Testing seven moments of two boson modes

The a are boson annihilation operators. Does any state have these means?
  (a) ⟨a₁⟩ = −0.28, ⟨a₁²a₂⟩ = 0.2, ⟨a₁†a₁⟩ = 0.16, ⟨a₁†a₁²⟩ = −0.08, ⟨a₁†²a₁²⟩ = 0.26, ⟨a₁†a₁²a₂⟩ = 0.2, ⟨a₁†a₂†a₁a₂⟩ = 0.16
  (b) ⟨a₁⟩ = −0.1, ⟨a₁²a₂⟩ = 0, ⟨a₁†a₁⟩ = 0.3, ⟨a₁†a₁²⟩ = 0.1, ⟨a₁†²a₁²⟩ = 0.2, ⟨a₁†a₁²a₂⟩ = 0, ⟨a₁†a₂†a₁a₂⟩ = 0.05
  (c) ⟨a₁⟩ = −0.64, ⟨a₁²a₂⟩ = 0, ⟨a₁†a₁⟩ = 0.72, ⟨a₁†a₁²⟩ = −0.32, ⟨a₁†²a₁²⟩ = 0.32, ⟨a₁†a₁²a₂⟩ = 0, ⟨a₁†a₂†a₁a₂⟩ = 0.08
  (d) ⟨a₁⟩ = 0.62, ⟨a₁²a₂⟩ = 0, ⟨a₁†a₁⟩ = 1.62, ⟨a₁†a₁²⟩ = 0.64, ⟨a₁†²a₁²⟩ = 1.28, ⟨a₁†a₁²a₂⟩ = 0, ⟨a₁†a₂†a₁a₂⟩ = 0.02

(a) For A = x₁·a₁† + x₂·a₁†a₁ + x₃·a₁a₂ with real x, every state has ⟨A†A⟩ = xᵀMx ≥ 0. Here Mᵢⱼ is the real part of ⟨Oᵢ†Oⱼ⟩, for the operators O in A. The given means are real, so the adjoint of each operator has the same mean:
  M₁₁ = 1 + ⟨a₁†a₁⟩; M₁₂ = ⟨a₁⟩ + ⟨a₁†a₁²⟩; M₁₃ = ⟨a₁²a₂⟩
  M₂₂ = ⟨a₁†a₁⟩ + ⟨a₁†²a₁²⟩; M₂₃ = ⟨a₁†a₁²a₂⟩
  M₃₃ = ⟨a₁†a₂†a₁a₂⟩
With the given numbers, M = [[1.16, −0.36, 0.2], [−0.36, 0.42, 0.2], [0.2, 0.2, 0.16]]. No principal 2 × 2 minor is negative. Completing squares,
  50xᵀMx = (1/2)(5x₁ + 5x₂ + 4x₃)² + (1/34)(−61x₁ + 17x₂)² − (1087/17)x₁².

The squared forms are independent, so a negative coefficient makes xᵀMx negative for some x, and no state has these means. For example, A = a₁† − 2a₁a₂ + a₁†a₁ demands 1 + 2⟨a₁⟩ + 2⟨a₁†a₁⟩ − 4⟨a₁²a₂⟩ + 2⟨a₁†a₁²⟩ + 4⟨a₁†a₂†a₁a₂⟩ − 4⟨a₁†a₁²a₂⟩ + ⟨a₁†²a₁²⟩ ≥ 0, but 1 + 2·(−0.28) + 2·0.16 − 4·0.2 + 2·(−0.08) + 4·0.16 − 4·0.2 + 0.26 = −0.1.

(b) With the given numbers, M = [[1.3, 0, 0], [0, 0.5, 0], [0, 0, 0.05]]. Completing squares,
  20xᵀMx = 26x₁² + 10x₂² + x₃².

No square has a negative coefficient, which proves nothing by itself. But the means are those of (−2 + a₁† + 2a₂† − a₁†a₂† + a₁†² + 2a₂†²)|0⟩, of squared norm 20.

(c) With the given numbers, M = [[1.72, −0.96, 0], [−0.96, 1.04, 0], [0, 0, 0.08]]. Completing squares,
  25xᵀMx = 2x₃² + (2/13)(−12x₁ + 13x₂)² + (271/13)x₁².

The means pass, and are those of (−2 + 4a₁† + 4a₂† − 2a₁†a₂† − 2a₁†² + a₂†²)|0⟩, of squared norm 50.

(d) With the given numbers, M = [[2.62, 1.26, 0], [1.26, 2.9, 0], [0, 0, 0.02]]. Completing squares,
  50xᵀMx = x₃² + (1/131)(131x₁ + 63x₂)² + (15026/131)x₂².

The means pass, and are those of (4a₁† + a₂† − a₁†a₂† + 4a₁†²)|0⟩, of squared norm 50.